12 + 8 unequal charges on the sphere S² with the Riesz repulsion 1/r²

20 classical particles lie on the unit sphere in ℝ³: 12 of kind A with charge q = 1 and 8 of kind B with charge q = 4. A pair at chord distance r has the energy qq′ times 1/r². Enclose the lowest total energy E₀.

Bounds are rounded outwards (lower ones down, upper ones up). Unless stated otherwise, gaps come from the printed bounds, and shares of the gap are rounded so that they add up.

With t = x·y = 1 − r²/2, two unit charges have f(t) = 1/(2 − 2t). The zonal polynomials of S² are P₁ = t, P₂ = (3t² − 1)/2, P₃ = (5t³ − 3t)/2, P₄ = (35t⁴ − 30t² + 3)/8, … By the addition theorem, Σ_ij z_i z_j P_k(t_ij) ≥ 0 for any weights z.

First take z = q. Then any h = Σ c_k P_k ≤ f with c₁, c₂, … ≥ 0 gives E₀ ≥ [1936c₀ − 140h(1)]/2, as Σq = 44 and Σq² = 140. That is the Delsarte–Yudin problem for M = 484/35 ≈ 13.829 equal particles. If their low multipoles vanished, a particle's partners would have Σ t^j = M⟨t^j⟩ − 1, with the uniform average ⟨t^j⟩, that is −1, 3.6095, −1, 1.7657, −1, 0.9755, … The best h of degree m touches f at the nodes t of their Gauss or Radau rule, with weights w, and proves 70 Σ w f. The table uses the unrounded t and w.
m | t (w) | f(t) | lower bound
1 | −0.078 (12.83) | 0.4638 | 416
2 | −1 (3.14), 0.221 (9.69) | 0.2500, 0.6415 | 490.0
3 | −0.627 (6.12), 0.423 (6.7) | 0.3073, 0.8673 | 538.7
4 | −1 (1.27), −0.403 (6.07), 0.496 (5.48) | 0.2500, 0.3564, 0.9928 | 554.7
5 | −0.862 (2.48), −0.278 (5.3), 0.519 (5.04) | 0.2686, 0.3912, 1.039 | 558.4

A single h touches f at the same t for all pairs, whatever their charges. Instead give pairs of the kinds a and b their own h_ab = c_ab + Σ G_k[a, b] P_k ≤ f. If the matrices G_k are positive semidefinite, each multipole term T_k = ½ Σ_ij q_i q_j G_k[a_i, a_j] P_k(t_ij) is nonnegative, and E is a constant plus Σ_pairs qq′(f − h_ab) + Σ T_k. A certificate of degree 4, checked in interval arithmetic, is
h_AA = 0.8319 + 1.277 P₁ + 1.098 P₂ + 0.8 P₃ + 0.397 P₄
h_AB = 0.8069 + 1.062 P₁ + 0.795 P₂ + 0.453 P₃ + 0.163 P₄
h_BB = 0.7517 + 0.884 P₁ + 0.576 P₂ + 0.261 P₃ + 0.067 P₄
The G_k pass an exact positivity test, with determinants 0.0010, 0.00042, 0.0036, 3.0×10⁻⁵. The constant is qq′c_ab for each pair, less ½q² Σ_k G_k[a, a] for each particle:
E₀ ≥ 66 × 0.8319 + 384 × 0.8069 + 448 × 0.7517 − 6 × 3.572 − 64 × 1.788 = 565.6526.

Semidefinite programs give the best certificates. The middle columns are the dual optimum's nearest shell with at least 0.05 partners, as t (partners), and are uncertified.
degree | A around A | A around B | B around B | lower bound | seconds
1 | 0.024 (11) | −0.045 (12) | −0.121 (7) | 417 | 0.06
2 | 0.362 (7.34) | 0.266 (9.48) | 0.156 (5.19) | 492.5 | 0.07
4 | 0.703 (5) | 0.564 (4.54) | 0.384 (3.49) | 566.0 | 0.1
5 | 0.771 (3.39) | 0.609 (4.16) | 0.388 (3.31) | 576.36 | 0.1
7 | 0.8 (1.65) | 0.634 (4.79) | 0.379 (2.7) | 580.29 | 0.2
12 | 0.787 (1.31) | 0.646 (4.83) | 0.427 (1.84) | 581.90 | 0.5
20 | 0.785 (1.32) | 0.647 (4.82) | 0.426 (1.84) | 581.92 | 0.7

The best of 800 numerical descents (point group S4) has its nearest pairs in these ranges (up to four in a row).
pairs | t (partners) | energy of all such pairs
A around A | 0.8 to 0.79 (1.33), 0.38 to 0.32 (1.67), 0.24 (0.67), −0.03 to −0.08 (3.33) | 46.571
A around B | 0.69 to 0.6 (4.5), 0.09 to 0.06 (2), −0.33 to −0.46 (3), −0.63 (0.5) | 303.671
B around B | 0.39 to 0.33 (2.5), −0.03 to −0.06 (2), −0.66 to −0.68 (2), −0.95 (0.5) | 232.994
So 581.92 ≤ E₀ ≤ 583.24. Relative to the upper bound, the gap is 4.3% with a single h of degree 5, and with matrices 29% at degree 1, 16% at 2, 3.0% at 4, 1.2% at 5, 0.51% at 7, 0.23% at 12 and 0.23% at 20.

From unrounded values, the last gap comes from f − h on AB pairs (35%), T₆ (15%), f − h on BB pairs (14%), T₇ (12%) and other terms, each no larger (24% in all). In the degree-20 certificate, the top eigenvectors of G₁, G₂, …, times the charges, weight a B 3.04, 2.55, 2.01, 1.4, 0.76, 0.04, −0.67, −1.41 times as much as an A, against the charge ratio 4.